Spectral gap of a quantum graph with 14 vertices and 16 wires

The wires are AB, AC, BE, BI, CD, DI, EH, GM, HI, HN of length 1; AJ, CG, DK, EF, FG, FL of length 3. The Hamiltonian is −d²/dx², with ψ continuous and outgoing slopes that add up to zero at each vertex, so λ₁ = 0. Bound the gap λ₂. Then enclose the next levels.

Bounds are rounded outwards (lower ones down, upper ones up). Percentages and ratios come from the printed bounds.

Cutting AJ, DK, FL, GM or HN disconnects the graph, so rearrangement compares it only with an interval of the same length 28 (Nicaise): λ₂ ≥ π²/784 ≥ 0.0125.

From above, take ψ linear on each wire, with A = −4, B = −3, C = −3, D = −4, E = −1, F = 7, G = 4, H = −3, I = −3, J = −6, K = −6, L = 11, M = 4, N = −3.

wire | ℓ | ∫ψ′² | ∫ψ | ∫ψ²
AB | 1 | 1 | −7/2 | 37/3
AC | 1 | 1 | −7/2 | 37/3
AJ | 3 | 4/3 | −15 | 76
BE | 1 | 4 | −2 | 13/3
BI | 1 | 0 | −3 | 9
CD | 1 | 1 | −7/2 | 37/3
CG | 3 | 49/3 | 3/2 | 13
DI | 1 | 1 | −7/2 | 37/3
DK | 3 | 4/3 | −15 | 76
EF | 3 | 64/3 | 9 | 43
EH | 1 | 4 | −2 | 13/3
FG | 3 | 3 | 33/2 | 93
FL | 3 | 16/3 | 27 | 247
GM | 1 | 0 | 4 | 16
HI | 1 | 0 | −3 | 9
HN | 1 | 0 | −3 | 9
all | 28 | 182/3 | 1 | 649

With its mean removed, λ₂ ≤ (182/3)/(649 − 1²/28) = 5096/54513 ≤ 0.09349.

On all such functions, ∫ψ′² − 0.09∫ψ² has the diagonal (2.183, 2.91, 2.183, 2.183, 2.183, 0.73, 1.457, 2.91, 2.91, 0.2433, 0.2433, 0.2433, 0.97, 0.97) and the off-diagonals −1.015 for ℓ = 1 and −0.3783 for ℓ = 3. Of its pivots 2.18, 2.44, 1.62, 1.55, 1.73, 0.647, 1.09, 2.21, 0.437, −0.118, 0.547, 0.050, 0.293, 0.064, one is negative, so these functions' gap exceeds 0.09. The rest of a general ψ vanishes at the vertices, adds its energy without a cross term, and costs at least π²/9. By Cauchy–Schwarz, 1/λ₂ ≤ 1/0.09 + 9/π², so λ₂ ≥ 0.08317. Dividing the wires into equal elements, the same two arguments give:

length | nodes | lower | upper | width/upper | time
1 | 26 | 0.08581 | 0.08657 | 0.88% | 2 ms
1/2 | 54 | 0.08591 | 0.08611 | 0.23% | 3 ms
1/4 | 110 | 0.085941 | 0.085989 | 0.056% | 7 ms
1/8 | 222 | 0.085947 | 0.085960 | 0.015% | 40 ms

On a wire of length ℓ, a solution of energy k² is fixed by its end values, which allows an exact count. The number of levels below k² is Σ⌊kℓ/π⌋ plus the number of negative Gaussian pivots of the vertex matrix with diagonal Σ cot kℓ and off-diagonals −1/sin kℓ.

Here every kℓ is below π, so only the pivots count.

k | pivots, A to N | count
0.29317 | 7.45, 8.33, 5.54, 5.29, 5.90, 2.20, 3.71, 7.55, 1.53, −0.385, 1.87, 0.156, 0.982, 0.00030 | 1
0.29318 | 7.45, 8.33, 5.54, 5.29, 5.90, 2.20, 3.71, 7.55, 1.53, −0.385, 1.87, 0.156, 0.982, −0.0016 | 2

The count alone gives 0.0859486 ≤ λ₂ ≤ 0.0859546, and its lower bound is 6.9 times the first one.

The same count encloses the next levels, here beside Friedlander's lower bound (nπ/56)² and the levels ((n − 1)π/28)² of an interval, which are no bound in general.

n | Friedlander | interval | lower | upper
3 | 0.0283 | 0.0504 | 0.1879 | 0.1880
4 | 0.0503 | 0.113 | 0.1967 | 0.1968
5 | 0.0786 | 0.201 | 0.2660 | 0.2661
6 | 0.113 | 0.315 | 0.5066 | 0.5067
7 | 0.154 | 0.453 | 0.7494 | 0.7496
8 | 0.201 | 0.617 | 1.007 | 1.008
9 | 0.254 | 0.806 | 1.191 | 1.192
10 | 0.314 | 1.02 | 1.389 | 1.390
11 | 0.380 | 1.26 | 1.763 | 1.764
12 | 0.453 | 1.52 | 1.886 | 1.887